Mean-field theory and entanglement in the transverse-field Ising model on a star with five arms

Each site has a spin ½ with Pauli matrices X, Y, Z, and a string is a product of these. Is the lowest energy of a product of single-site states also a lower bound on the lowest eigenvalue E₀?
  (a) H = −Z₁Z₂ − Z₁Z₃ − Z₁Z₄ − Z₁Z₅ − Z₁Z₆ − 2X₁ − 2X₂ − 2X₃ − 2X₄ − 2X₅ − 2X₆
  (b) H = 2Z₁Z₂ + 2Z₁Z₃ + 2Z₁Z₄ + Z₁Z₅ + 2Z₁Z₆ − 5X₁ − 2X₂ − 2X₃ − 2X₄ − 5X₅ − 2X₆

Bounds are rounded outwards (lower ones down, upper ones up). Percentages come from the rounded numbers as printed.

(a) Such a product, with Bloch vectors (xᵢ, yᵢ, zᵢ), has the energy E = −z₁z₂ − z₁z₃ − z₁z₄ − z₁z₅ − z₁z₆ − 2x₁ − 2x₂ − 2x₃ − 2x₄ − 2x₅ − 2x₆. Each vector has length at most 1, so with one Lagrange multiplier for each site,
  L = (5/2)(x₁² + z₁²) + (5/2)(x₂² + z₂²) + (5/2)(x₃² + z₃²) + (5/2)(x₄² + z₄²) + (5/2)(x₅² + z₅²) + (5/2)(x₆² + z₆²) ≤ 15,
and completing the squares gives
  2E + L + 48/5 = (1/10)(5x₁ − 4)² + (1/10)(5x₂ − 4)² + (1/10)(5x₃ − 4)² + (1/10)(5x₄ − 4)² + (1/10)(5x₅ − 4)² + (1/10)(5x₆ − 4)² + (1/10)(−2z₁ + 5z₂)² + (1/10)(−2z₁ + 5z₃)² + (1/10)(−2z₁ + 5z₄)² + (1/10)(−2z₁ + 5z₅)² + (1/10)(−2z₁ + 5z₆)² + (1/2)z₁².
So every product of single-site states, and every mixture of them, has E ≥ −(15 + 48/5)/2 = −123/10 = −12.3.

Now allow entanglement, and start from the state with X₁ = X₂ = X₃ = X₄ = X₅ = X₆ = 1. With c = cos θ and s = sin θ, U = exp(iθG/2) has U†PU = cP + i·sPG if P anticommutes with G. Apply U in turn for
  G = Y₁Z₃, c₁ = 24/25, s₁ = 7/25
  G = Z₁Y₆, c₂ = 24/25, s₂ = 7/25
  G = Z₁Y₂, c₃ = 24/25, s₃ = 7/25
  G = Z₁Y₅, c₄ = 24/25, s₄ = 7/25
Only products of the fixed strings have nonzero means in the starting state, so ⟨Z₁Z₂⟩ = s₃ = 7/25, ⟨Z₁Z₃⟩ = s₁ = 7/25, ⟨Z₁Z₄⟩ = 0, ⟨Z₁Z₅⟩ = s₄ = 7/25, ⟨Z₁Z₆⟩ = s₂ = 7/25, ⟨X₁⟩ = c₁c₂c₃c₄ = 331776/390625, ⟨X₂⟩ = c₃ = 24/25, ⟨X₃⟩ = c₁ = 24/25, ⟨X₄⟩ = 1, ⟨X₅⟩ = c₄ = 24/25, ⟨X₆⟩ = c₂ = 24/25. This gives ⟨H⟩ = −7/25 − 7/25 − 7/25 − 7/25 − 2·(331776/390625) − 2·(24/25) − 2·(24/25) − 2 − 2·(24/25) − 2·(24/25) ≤ −12.4986. That is 1.6% deeper than the bound on products. So mean-field theory gives no lower bound, and every ground state is entangled.

On any set of mutually anticommuting strings P, Σ⟨P⟩² ≤ 1, because the operator Σ⟨P⟩P has the mean Σ⟨P⟩² and squares to that same number. These inequalities can be added with weights. The weighted sets
  1 × {Z₁Z₂, X₁}
  5 × {Z₁Z₂, X₂}
  1 × {Z₁Z₃, X₁}
  5 × {Z₁Z₃, X₃}
  1 × {Z₁Z₄, X₁}
  5 × {Z₁Z₄, X₄}
  1 × {Z₁Z₅, X₁}
  5 × {Z₁Z₅, X₅}
  1 × {Z₁Z₆, X₁}
  5 × {Z₁Z₆, X₆}
add up to 6⟨Z₁Z₂⟩² + 6⟨Z₁Z₃⟩² + 6⟨Z₁Z₄⟩² + 6⟨Z₁Z₅⟩² + 6⟨Z₁Z₆⟩² + 5⟨X₁⟩² + 5⟨X₂⟩² + 5⟨X₃⟩² + 5⟨X₄⟩² + 5⟨X₅⟩² + 5⟨X₆⟩² ≤ 30. By Cauchy–Schwarz, with each squared coupling divided by its coefficient in that sum,
  ⟨H⟩² ≤ 30·(1/6 + 1/6 + 1/6 + 1/6 + 1/6 + 4/5 + 4/5 + 4/5 + 4/5 + 4/5 + 4/5) = 169,
so all states have ⟨H⟩ ≥ −13.

Hence −13 ≤ E₀ ≤ −12.4986, a gap of 4.0% of the trial energy's depth below the spectrum's mean (at 0). Numerically (uncertified) E₀ ≈ −12.6524, so the lower bound has 69% of the slack.

(b) Here E = 2z₁z₂ + 2z₁z₃ + 2z₁z₄ + z₁z₅ + 2z₁z₆ − 5x₁ − 2x₂ − 2x₃ − 2x₄ − 5x₅ − 2x₆. With
  L = 7(x₁² + z₁²) + (5/2)(x₂² + z₂²) + (5/2)(x₃² + z₃²) + (5/2)(x₄² + z₄²) + (11/2)(x₅² + z₅²) + (5/2)(x₆² + z₆²) ≤ 45/2,
we have
  2E + L + 5589/385 = (1/10)(5x₂ − 4)² + (1/10)(5x₃ − 4)² + (1/10)(5x₄ − 4)² + (1/10)(5x₆ − 4)² + (1/10)(4z₁ + 5z₂)² + (1/10)(4z₁ + 5z₃)² + (1/10)(4z₁ + 5z₄)² + (1/10)(4z₁ + 5z₆)² + (1/15)(3z₁ + 5z₅)² + (23/6)z₅² + (1/7)(7x₁ − 5)² + (1/22)(11x₅ − 10)².
So every product of single-site states has E ≥ −(45/2 + 5589/385)/2 ≥ −18.5085.

Now allow entanglement, and start from the state with X₁ = X₂ = X₃ = X₄ = X₅ = X₆ = 1. Apply U in turn for
  G = Y₁Z₃, c₁ = 24/25, s₁ = −7/25
  G = Z₁Y₆, c₂ = 24/25, s₂ = −7/25
  G = Z₁Y₂, c₃ = 24/25, s₃ = −7/25
  G = Z₁Y₄, c₄ = 24/25, s₄ = −7/25
Then ⟨Z₁Z₂⟩ = s₃ = −7/25, ⟨Z₁Z₃⟩ = s₁ = −7/25, ⟨Z₁Z₄⟩ = s₄ = −7/25, ⟨Z₁Z₅⟩ = 0, ⟨Z₁Z₆⟩ = s₂ = −7/25, ⟨X₁⟩ = c₁c₂c₃c₄ = 331776/390625, ⟨X₂⟩ = c₃ = 24/25, ⟨X₃⟩ = c₁ = 24/25, ⟨X₄⟩ = c₄ = 24/25, ⟨X₅⟩ = 1, ⟨X₆⟩ = c₂ = 24/25. This gives ⟨H⟩ = 2·(−7/25) + 2·(−7/25) + 2·(−7/25) + 2·(−7/25) − 5·(331776/390625) − 2·(24/25) − 2·(24/25) − 2·(24/25) − 5 − 2·(24/25) ≤ −19.1667. That is 3.6% deeper than the bound on products, so the ground state is entangled.

The weighted sets
  2 × {Z₁Z₂, X₁}
  3 × {Z₁Z₂, X₂}
  2 × {Z₁Z₃, X₁}
  3 × {Z₁Z₃, X₃}
  2 × {Z₁Z₄, X₁}
  3 × {Z₁Z₄, X₄}
  7 × {Z₁Z₅, X₅}
  2 × {Z₁Z₆, X₁}
  3 × {Z₁Z₆, X₆}
add up to 5⟨Z₁Z₂⟩² + 5⟨Z₁Z₃⟩² + 5⟨Z₁Z₄⟩² + 7⟨Z₁Z₅⟩² + 5⟨Z₁Z₆⟩² + 8⟨X₁⟩² + 3⟨X₂⟩² + 3⟨X₃⟩² + 3⟨X₄⟩² + 7⟨X₅⟩² + 3⟨X₆⟩² ≤ 27. By Cauchy–Schwarz,
  ⟨H⟩² ≤ 27·(4/5 + 4/5 + 4/5 + 1/7 + 4/5 + 25/8 + 4/3 + 4/3 + 4/3 + 25/7 + 4/3) = 116217/280,
so all states have ⟨H⟩ ≥ −20.3731.

Hence −20.3731 ≤ E₀ ≤ −19.1667, a gap of 6.3% of the trial energy's depth below the spectrum's mean (at 0). Numerically E₀ ≈ −19.3543, so the lower bound has 84% of the slack.